Effective mass along ∇z from the ground state's density, in a rhombohedral lattice with space group R3̄m

In the infinite continuum, H = −∇² + (∇²√ρ)/√ρ has ground state √ρ, where

ρ = 1 − 0.25 C₁ − 0.2 C₂
C₁ = cos(x − 2z) + cos(y + 2z) + cos(x − y + 2z)
C₂ = cos 3z

The coordinates are the phases of the reciprocal basis vectors, in which ∇² = ∂x² + ∂x∂y + ∂y² + 0.25∂z². For small k along ∇z the lowest band is φ|k|². Bound φ = m/m*, which is also a mean-field condensate's superfluid fraction at this density.

Bounds are rounded outwards (lower ones down, upper ones up). Percentages come from the printed numbers.

For periodic u, the state √ρ exp(iκ(z + u)) has energy κ²J, where J = ⟨ρ|∇(z + u)|²⟩ is a mean over the cell. The best u is exact to order κ², so φ = min J/0.25. Subdivision and a term-by-term estimate prove 0.05 ≤ ρ ≤ 1.81, so φ ≥ 0.05. By Cauchy–Schwarz, any conserved current also gives a lower bound. A uniform one gives φ ≥ 1/⟨1/ρ⟩ ≥ 0.82, and straight streamlines (Leggett) the mean of each line's harmonic mean, φ ≥ 0.85. At fixed z, ρ averages to 1 − 0.2 cos 3z, so the best u(z) gives the harmonic mean of that, φ ≤ 0.980.

Any u has a residual r = ∇·ρ∇(z + u), and correcting it would lower J by exactly ⟨r (−∇·ρ∇)⁻¹ r⟩. Replacing ρ there by its extremes puts the minimum between J − R/0.05 and J − R/1.81, where R = ⟨r (−∇²)⁻¹ r⟩. These seven waves are needed, with −∇²f = tf:

wave | t | mean square
f₁ = sin(x − 2z) − sin(y + 2z) − sin(x − y + 2z) | 2 | 3/2
f₂ = sin 3z | 2.25 | 1/2
f₃ = sin(x + z) − sin(y − z) − sin(x − y − z) | 1.25 | 3/2
f₄ = sin(x + 4z) − sin(y − 4z) − sin(x − y − 4z) | 5 | 3/2
f₅ = sin(x − 5z) − sin(y + 5z) − sin(x − y + 5z) | 7.25 | 3/2
f₆ = sin(2x − 4z) − sin(2y + 4z) − sin(2x − 2y + 4z) | 8 | 3/2
f₇ = sin 6z | 9 | 1/2

∇z·∇C₁ = 0.5 f₁ and ∇z·∇C₂ = −0.75 f₂. So u = 0 has r = −0.125 f₁ + 0.15 f₂ and R = 0.125²×(3/2)/2 + 0.15²×(1/2)/2.25 ≈ 0.01672, giving −0.338 ≤ φ ≤ 0.964, which gains nothing from below. Next vary u in f₁ and f₂.

−∇·(C₁∇f₁) = −(5/2) f₄ + 2 f₆
−∇·(C₂∇f₁) = (1/4) f₃ + (7/4) f₅
−∇·(C₁∇f₂) = (3/8) f₃ − (15/8) f₅
−∇·(C₂∇f₂) = (9/4) f₇

With coefficients c₁ and c₂, J = 0.25 + 0.375 c₁ − 0.15 c₂ + 3 c₁² + 1.125 c₂². Near its minimum, u = −0.062 f₁ + 0.067 f₂ has J ≈ 0.2333 and
r = −0.001 f₁ − 0.00075 f₂ + 0.00318125 f₃ + 0.03875 f₄ − 0.05310625 f₅ − 0.031 f₆ + 0.03015 f₇.
Then R ≈ 0.00128 (its largest parts being 46% from f₅, 35% from f₄ and 14% from f₆), so 0.830 ≤ φ ≤ 0.931. The best u has the symmetry of ∇z·∇ρ, and all such waves up to a cutoff give:

symmetrized waves in u | J/0.25 ≤ | φ ≥ | φ ≤ | width/(1 − φ) | time
3 with t ≤ 2.25 | 0.94 | 0.83 | 0.94 | 147% | 5 ms
7 with t ≤ 5.25 | 0.932 | 0.853 | 0.929 | 102% | 1 ms
17 with t ≤ 11.25 | 0.927 | 0.910 | 0.927 | 23% | 1 ms
39 with t ≤ 21 | 0.9258 | 0.9222 | 0.9257 | 4.7% | 1 ms
87 with t ≤ 39 | 0.92548 | 0.92484 | 0.92547 | 0.84% | 6 ms
193 with t ≤ 68.25 | 0.92542 | 0.92528 | 0.92542 | 0.19% | 16 ms
429 with t ≤ 121.25 | 0.925405 | 0.925385 | 0.925404 | 0.025% | 61 ms
753 with t ≤ 181.25 | 0.9254021 | 0.9253986 | 0.9254020 | 0.0046% | 0.2 s

So 1.0806114 ≤ m*/m ≤ 1.0806155. Second order in ρ − 1 gives 1 − 0.01672/0.25, which is provably too high, by about 10% of 1 − φ. Along ∇x, φ lies in [0.9749, 0.9750], so that direction is lighter.

Changing the modulation gives:

ρ | second order | certified φ
1 − 0.125 C₁ − 0.1 C₂ | 0.9833 | [0.9829, 0.9830]
1 − 0.2 C₂ | 0.9800 | [0.9797, 0.9798]
1 − 0.25 C₁ | 0.9531 | [0.9500, 0.9501]